Completing the square for a quartic-plus-sextic potential in five dimensions

(a) A particle in five dimensions has H = −∇² + V with V = r⁶ − r⁴ (ħ²/2m = 1). E₀ is its lowest energy with angular momentum ℓ = 2. Bound E₀ from below by factorizing H, and from above by a trial state.
(b) As in (a), with V = 9r⁶ − r⁴.

Bounds are rounded outwards (lower ones down, upper ones up). Gaps, and the percentages by which bounds miss, come from the rounded numbers as printed.

(a) Writing ψ = r²Yf(r), with Y a spherical harmonic, makes f a radial function in 9 dimensions, with ∇²f = f″ + 8f′/r and weight r⁸.

For real W(r), integrating ‖f′ + Wf‖² by parts gives H = A†A + U, with A = d/dr + W and U = V + div W − W², where div W = W′ + 8W/r (it is enough to treat f that vanish near r = 0). As A†A ≥ 0, E₀ ≥ inf U, and a number lies under U if the difference can be written with no negative term.

With W = ar, U = r⁶ − r⁴ − a²r² + 9a, and inf U is largest near a = 2.49. For W = 5r/2,
  div W = 45/2 and W² = 25r²/4
  U = r⁶ − r⁴ − 25r²/4 + 45/2
  U − 83/6 = r⁶ − r⁴ − 25r²/4 + 26/3 = (r² − 11/6)²(r² + 5/3) + (r² − 7/4)² + 1/432 ≥ 0
so E₀ ≥ 83/6 > 13.83.

With W = br³ + a, U = (1 − b²)r⁶ − r⁴ − 2abr³ + 11br² − a² + 8a/r, and inf U is largest near a = 1.44 and b = 0.929. For W = 23r³/25 + 37/25,
  div W = 253r²/25 + 296/(25r) and W² = 529r⁶/625 + 1702r³/625 + 1369/625
  U = 96r⁶/625 − r⁴ − 1702r³/625 + 253r²/25 − 1369/625 + 296/(25r)
  r(U − 1591/100) = 96r⁷/625 − r⁵ − 1702r⁴/625 + 253r³/25 − 45251r/2500 + 296/25 = (r − 5/4)²[r(r − 7/4)²(96r²/625 + 576r/625 + 1547/625) + (1136/625)(r − 2)² + 237r/1250 + 2021/10000] + (1/16)(r − 8/5)² + 61r/160000 + 27/6400 ≥ 0
so E₀ ≥ 1591/100 = 15.91.

Upper bound. The mean energy of any trial state is at least E₀. The state f = e^(−ar²/2) has ⟨rⁿ⁺²⟩/⟨rⁿ⟩ = (n + 9)/(2a), and kinetic energy 9a/2. So ⟨H⟩ = 9a/2 + 1287/(8a³) − 99/(4a²), which has a minimum near a = 2.94, and a = 3 gives E₀ ≤ 27/2 + 143/24 − 11/4 = 401/24 < 16.71.

A more flexible state does better. Take f = (1 + 4r²)φ with φ = e^(−2r²), so that f′/φ = 4r − 16r³. Averaging over the normalized φ², ⟨rⁿ⁺²⟩/⟨rⁿ⟩ = (n + 9)/8, so ⟨r²⟩ = 9/8, ⟨r⁴⟩ = 99/64, ⟨r⁶⟩ = 1287/512, ⟨r⁸⟩ = 19305/4096 and ⟨r¹⁰⟩ = 328185/32768. Then
  norm = ⟨16r⁴ + 8r² + 1⟩ = 99/4 + 9 + 1 = 139/4
  kinetic = ⟨256r⁶ − 128r⁴ + 16r²⟩ = 1287/2 − 198 + 18 = 927/2
  potential = ⟨16r¹⁰ − 8r⁸ − 7r⁶ − r⁴⟩ = 328185/2048 − 19305/512 − 9009/512 − 99/64 = 211761/2048
and E₀ ≤ (927/2 + 211761/2048)/(139/4) < 16.32.

So 15.91 ≤ E₀ ≤ 16.32, a gap of 2.5% of the height above the bottom of the well (16.3). Numerically (uncertified) E₀ ≈ 16.183. On the same scale the lower bounds 13.83 and 15.91 miss it by 14% and 1.7%, and the upper bounds 16.71 and 16.32 by 3.2% and 0.84%. In the numerical state, and for the last W, ⟨A†A⟩ makes up 7% of E₀ − 1591/100 and ⟨U − 1591/100⟩ the other 93%.

(b) With W = ar, U = 9r⁶ − r⁴ − a²r² + 9a, and inf U is largest near a = 4.74. For W = 5r,
  div W = 45 and W² = 25r²
  U = 9r⁶ − r⁴ − 25r² + 45
  U − 28 = 9r⁶ − r⁴ − 25r² + 17 = (r² − 1)²(9r² + 17) ≥ 0
so E₀ ≥ 28.

Upper bound. The state f = e^(−ar²/2) has ⟨rⁿ⁺²⟩/⟨rⁿ⟩ = (n + 9)/(2a), and kinetic energy 9a/2. So ⟨H⟩ = 9a/2 + 11583/(8a³) − 99/(4a²), which has a minimum near a = 5.48, and a = 11/2 gives E₀ ≤ 99/4 + 1053/121 − 9/11 = 15795/484 < 32.64.

A more flexible state does better. Take f = (1 + 13r²/2)φ with φ = e^(−15r²/4), so that f′/φ = 11r/2 − 195r³/4. Averaging over the normalized φ², ⟨rⁿ⁺²⟩/⟨rⁿ⟩ = (n + 9)/15, so ⟨r²⟩ = 3/5, ⟨r⁴⟩ = 11/25, ⟨r⁶⟩ = 143/375, ⟨r⁸⟩ = 143/375 and ⟨r¹⁰⟩ = 2431/5625. Then
  norm = ⟨169r⁴/4 + 13r² + 1⟩ = 1859/100 + 39/5 + 1 = 2739/100
  kinetic = ⟨38025r⁶/16 − 2145r⁴/4 + 121r²/4⟩ = 72501/80 − 4719/20 + 363/20 = 55077/80
  potential = ⟨1521r¹⁰/4 + 299r⁸/4 − 4r⁶ − r⁴⟩ = 410839/2500 + 42757/1500 − 572/375 − 11/25 = 715781/3750
and E₀ ≤ (55077/80 + 715781/3750)/(2739/100) < 32.11.

So 28.00 ≤ E₀ ≤ 32.11, a gap of 13% of the height above the bottom of the well (31.9). Numerically (uncertified) E₀ ≈ 31.903. On the same scale the lower bound misses it by 12%, and the upper bounds 32.64 and 32.11 by 2.3% and 0.65%. In the numerical state, ⟨A†A⟩ makes up 14% of E₀ − 28 and ⟨U − 28⟩ the other 86%.